Weighted clusters for the mixed-spin (1/2, 1) XXZ model on the two-sublattice hyperoctagon lattice, Δ = −0.5

Spins 1/2 (A sites) and 1 (B sites) sit on the infinite hyperoctagon lattice (the cubic three-coordinated net (10,3)-a). Its 3D cell has eight sites (A1 to A4, B1 to B4), and B3(0,0,−1) is B3 shifted by (0,0,−1) cells. Each cell's twelve bonds are equivalent, with J = 1: A1–B1, A1–B2, A1–B3, A2–B1, A2–B3(0,0,−1), A2–B4, A3–B2(1,0,0), A3–B3, A3–B4(0,−1,1), A4–B1, A4–B2(0,1,0), A4–B4(−1,0,0).
H = Σ J (SˣᵢSˣⱼ + SʸᵢSʸⱼ + Δ SᶻᵢSᶻⱼ) counts each bond once, with Δ = −0.5 and ħ = 1. Bound the ground-state energy per site, e.

Bounds are rounded outwards (lower ones down, upper ones up), and the levels in the term-by-term sum down; a tiny safety margin can shift even round values. Unless stated otherwise, gaps and percentages come from the printed numbers.

Let t be the mean of ⟨SˣSˣ + SʸSʸ⟩ over the bonds and z that of ⟨SᶻSᶻ⟩ over the bonds. Then e = 1.5 t − 0.75 z. One bond splits by its total Sᶻ, with levels 0.125 ± √0.515625, −0.25. Term by term, e ≥ −(3/2) × 0.5931 > −0.8897.

Any state bounds e from above. These repeat a unit along the given cell vectors, perhaps with commuting or disjoint gates on top, so that interval arithmetic can evaluate them on the infinite lattice.
optimized unit | repeated by | e ≤
eight unentangled spins | (1,0,0) (0,1,0) (0,0,1) | −0.75 + 10⁻⁶
eight spins with 12 commuting gates exp(−iθSᶻSᶻ), one a bond, in local axes | (1,0,0) (0,1,0) (0,0,1) | −0.7635
two 12-site clusters | (1,0,0) (0,2,−1) (0,1,1) | −0.7605
two 12-site clusters joined by four 3-site and six 2-site gates | (1,0,0) (0,2,−1) (0,1,1) | −0.7659

For Anderson's cluster bound, spread one cell's total couplings, 12 for t and −6 for z, over the matching terms in a cluster, to make an operator W. Averaged over its symmetry copies, ⟨W⟩ = 8e in the ground state, so e ≥ λ/8 for its lowest eigenvalue λ. The weights can be tuned, and other terms added with weights that cancel over equivalent places, since neither changes that average. These are six of 30 clusters tried with tuned weights, each the best trade-off of bound and simplicity in its size range, except VI, picked as a weaker contrast:
I, A1 with two of its three neighbours: A1, B2, B3
II, A1 with its three neighbours: A1, B1, B2, B3
III, A1 with its three neighbours and two further sites: A1, B1, B2, B3, A2, A4
IV, a bond with two of its four neighbours and four further sites: A1, B1, A2, A4, B2(0,1,0), B3(0,0,−1), B4, B4(−1,0,0)
V, B1 with its three neighbours and six further sites: B1, A1, A2, A4, B2, B3, B4, B2(0,1,0), B3(0,0,−1), B4(−1,0,0)
VI, A1 with its three neighbours and six further sites: A1, B1, B2, B3, A2, A3, A4, A2(0,0,1), A3(−1,0,0), A4(0,−1,0)

The table has certified lower bounds on e, with the number of free weights in brackets. The gap is from a row's best bound to the best trial state's energy, relative to that energy's magnitude, 0.7659.
cluster | sites | bonds | equal weights | tuned weights | added one- and two-site terms | added three-site terms | gap | seconds
I | 3 | 2 | −0.8296 | none free | none free | not run | 8.3% | <0.1
II | 4 | 3 | −0.8058 | none free | none free | none free | 5.2% | <0.1
III | 6 | 5 | −0.8049 | −0.7971 (4) | −0.7962 (10) | −0.7962 (18) | 4.0% | 0.4
IV | 8 | 7 | −0.7930 | −0.7874 (6) | −0.7834 (20) | −0.7833 (54) | 2.3% | 5
V | 10 | 9 | −0.7873 | −0.7824 (2) | −0.7809 (6) | not run | 2.0% | 8
VI | 10 | 9 | −0.8043 | −0.7882 (2) | −0.7864 (4) | −0.7864 (6) | 2.7% | 1
On V, tuned weights close 23% of the gap from −0.7873 and added one- and two-site terms 7.0%. The 8 sites of IV beat the 10 of VI by 0.0031.

Number the sites of IV from 1 to 8. Each row's terms share its weight evenly.
for | terms | equal weight | mean in a ground state of that W | tuned weight
t | 1–2 | 12/7 | −0.604 | 0.3
t | 2–3, 2–4 | 24/7 | −0.528 | 8.6
t | 3–6, 4–5 | 24/7 | −0.573 | 1.6
t | 3–7, 4–8 | 24/7 | −0.573 | 1.5
z | 1–2 | −6/7 | −0.108 | 0.3
z | 2–3, 2–4 | −12/7 | −0.047 | −6.7
z | 3–6, 4–5 | −12/7 | −0.074 | 0.2
z | 3–7, 4–8 | −12/7 | −0.074 | 0.2
Equal weights let t be −0.604 on 1–2 but −0.528 on the equivalent 2–3. Tuning gives these two terms the weights 0.30 and 4.3, and both means become −0.555 in a mixture of the tuned W's lowest states. For total Sᶻ = 1/2, 3/2, 5/2, 7/2, 9/2, W's lowest levels are −6.2995, −6.2210, −6.0528, −5.7630, −5.2644, and no other sector goes below the least of them. With these rounded weights, interval Cholesky factorization proves W ≥ −6.2995, so e ≥ −0.7875. The table's −0.7874 comes from a separate certificate, with the weights tuned to seven decimals.

That optimum still tells apart operators that the lattice makes equivalent. Added terms equalize the sets (a), (b) and (c) in turn, each the best of up to four tried, using five of the 14 further free weights.
set | added terms | mean just before its turn | weight
(a) | SˣSˣ + SʸSʸ on 2–5, 2–6 | 1.056 | −0.1
(a) | SˣSˣ + SʸSʸ on 2–7, 2–8 | 1.056 | −0.2
(a) | SˣSˣ + SʸSʸ on 5–8, 6–7 | 1.095 | 0.3
(b) | (Sᶻ₂)² | 0.460 | 0.2
(b) | (Sᶻ₅)², (Sᶻ₆)² | 0.438 | −0.2
(b) | (Sᶻ₇)², (Sᶻ₈)² | 0.439 | 0
(c) | SˣSˣ + SʸSʸ on 1–5, 1–6 | −0.531 | −0.3
(c) | SˣSˣ + SʸSʸ on 3–8, 4–7 | −0.516 | 0.3
The eight earlier weights are now 0.8, 5.4, 4.5, 1.3, −0.3, −3.1, −3.1, 0.5. With this rounding, W ≥ −6.2920, so e ≥ −0.7865, a gain of 0.001. With unrounded weights, the three steps bring 44%, 29% and 27% of the gain. The table's −0.7834 comes from a separate certificate, with all 20 free weights tuned to seven decimals.

The best lower bound is the table's entry for V with added one- and two-site terms, whose certificate isn't printed. So −0.7809 ≤ e ≤ −0.7659, which is 0.0159 to 0.0309 below the unentangled state's −0.75. Quantum Monte Carlo on 1728 sites at temperature 1/20 gives an uncertified −0.7686 ± 0.0002, 82% of the way from the lower bound to the upper.
uncertified mean | optimum of cluster V | best trial state | difference × coefficient in e
t | −0.5468 | −0.5304 | 0.0246
z | −0.0525 | −0.0395 | −0.0098
The last column adds up to 0.0148, which differs from cluster V's gap of 0.0150 owing to rounding.

Retuning cluster IV, without added terms, at other values of Δ gives these bounds, beside its uncertified means:
Δ | e ≥ | t | z
−1.1 | −0.8251 | 0.00 | 0.50
−0.9 | −0.7562 | −0.54 | −0.04
−0.7 | −0.7706 | −0.55 | −0.05
−0.3 | −0.8066 | −0.56 | −0.07
−0.1 | −0.8279 | −0.56 | −0.07
0.3 | −0.8773 | −0.56 | −0.09
Used as a trial state at another Δ, the original ground state has energy e + (1.5 z)(Δ + 0.5), which can't be below that row's bound. Since e ≤ −0.7659, Δ = 0.3 gives z ≥ (−0.8773 + 0.7659)/1.2 ≥ −0.093 and Δ = −0.9 gives z ≤ (−0.7562 + 0.7659)/(−0.6) ≤ −0.016.